Handy–Bessis bounds for a linear rotor in the potential 2 cos θ, with M = 0

A linear rigid rotor at an angle θ to a field has H = J² + V, with V = 2 cos θ, in units of its rotational constant. Its angular momentum about the field is M = 0, and J is not truncated. Bound the lowest level of this sector, E₀.

Bounds, including derived ones, are rounded outwards (lower ones down, upper ones up). Widths and widening factors come from the printed numbers, and keep two significant digits.

Let z = cos θ, with a prime for d/dz. The lowest state has no node, so μₜ = ∫zᵗψ dz are the moments of a positive measure. For a test function h, (H − E)h = R with
  R = (z² − 1)h″ + 2zh′ + (2z − E)h.
At E = E₀, ∫Rψ dz = 0. Taking h = zᵗ gives
  2μₜ₊₁ + [t(t + 1) − E]μₜ − t(t − 1)μₜ₋₂ = 0
With μ₀ = 1, in terms of E alone,
  μ₁ = 0.5E
  μ₂ = −0.5E + 0.25E²
  μ₃ = 1 + 1.5E − E² + 0.125E³
  μ₄ = (−96 − 112E + 108E² − 20E³ + E⁴)/16
  μ₅ = (1920 + 2048E − 2224E² + 508E³ − 40E⁴ + E⁵)/32

Their Hankel matrix must be positive, also when weighted by 1 − z². For instance,
  μ₂ − μ₁² = −0.5E ≥ 0
  μ₂μ₄ − μ₃² = (−32 + 56E² − 76E³ + 30E⁴ − 3E⁵)/32 ≥ 0
Where that fails, some h has R > 0, which the integral above forbids at E₀. At E = −0.57,
  h = −z³ + 6z² − 18.6z + 21.2
  h′ = −3z² + 12z − 18.6
  h″ = −6z + 12
  R = −2z⁴ − 0.57z³ + 2.22z² + 0.598z + 0.084
R is positive for −1 < z < 1, with minimum 0.044 at z ≈ −0.132. As h > 0 too, the local energy E + R/h exceeds E, and E₀ > −0.57 (Barta).
At E = −0.55,
  h = z³ − 6z² + 19z − 21.3
  h′ = 3z² − 12z + 19
  h″ = 6z − 12
  R = 2z⁴ + 0.55z³ − 1.3z² − 0.15z + 0.285
R is positive for −1 < z < 1, with minimum 0.039 at z ≈ −0.657. Here h < 0, so the local energy E + R/h is below E, and E₀ < −0.55.
The table has the best bounds found as more moments are used, each with an exactly checked h. Diagonalization guides the search for E. The interval's width is relative to the first excitation energy in this sector, E₁ − E₀ ≈ 2.84.

moments up to | matrix size | E₀ | width | seconds
z² | 2 | [−1.3, 0.1] | 0.49 | 0.02
z⁴ | 3 | [−0.566, −0.551] | 0.0053 | 0.02
z⁶ | 4 | [−0.557297, −0.557276] | 7.4×10⁻⁶ | 0.02
z⁸ | 5 | [−0.55728536, −0.55728534] | 7.0×10⁻⁹ | 0.03

With moments up to z⁴: leaving out the matrix weighted by 1 − z² widens the interval to [−18.5, −0.551], by a factor of 1200.

Perturbation theory about the free rotor multiplies its lowest state by 1 + h₁ + h₂ + …, with
  h₁ = −z
  h₂ = (1/3)z²
Its energy term vanishes at orders 3 and 5. Its partial sums, of the terms as rounded, compare with the best bounds on E₀ as follows.

order | energy term | sum | (sum − nearer bound)/(E₁ − E₀)
0 and 1 | 0 | 0 | 0.20
2 | −2/3 ≈ −0.6667 | −0.6667 | −0.039
4 | 22/135 ≈ 0.1630 | −0.5037 | 0.019
6 | −752/8505 ≈ −0.0884 | −0.5921 | −0.012

Let E* be the lowest level for M = 1. With test functions (1 − z²)^(1/2) h,
  R = (z² − 1)h″ + 4zh′ + (2z + 2 − E)h
  2μₜ₊₁ + [(t + 1)(t + 2) − E]μₜ − t(t − 1)μₜ₋₂ = 0
  μ₁ = −1 + 0.5E
  μ₂ = 3 − 2E + 0.25E²
  μ₃ = −17 + 13.5E − 2.5E² + 0.125E³
At E = 1.802,
  h = −z³ + 9z² − 44.8z + 91.1
  h′ = −3z² + 18z − 44.8
  h″ = −6z + 18
  R = −2z⁴ − 0.198z³ + 2.182z² + 0.1296z + 0.0378
R is positive for −1 < z < 1, with minimum 0.036 at z ≈ −0.0296. Also h > 0, so E* > 1.802.
At E = 1.8065,
  h = z³ − 9z² + 45.5z − 92.4
  h′ = 3z² − 18z + 45.5
  h″ = 6z − 18
  R = 2z⁴ + 0.1935z³ − 0.7415z² + 0.00425z + 0.1206
R is positive for −1 < z < 1, with minimum 0.032 at z ≈ −0.470. Here h < 0, so the local energy E + R/h is below E, and E* < 1.8065.
Moments up to z⁸ put E* in [1.80510392, 1.80510393], and E* − E₀ in [2.36238926, 2.36238929].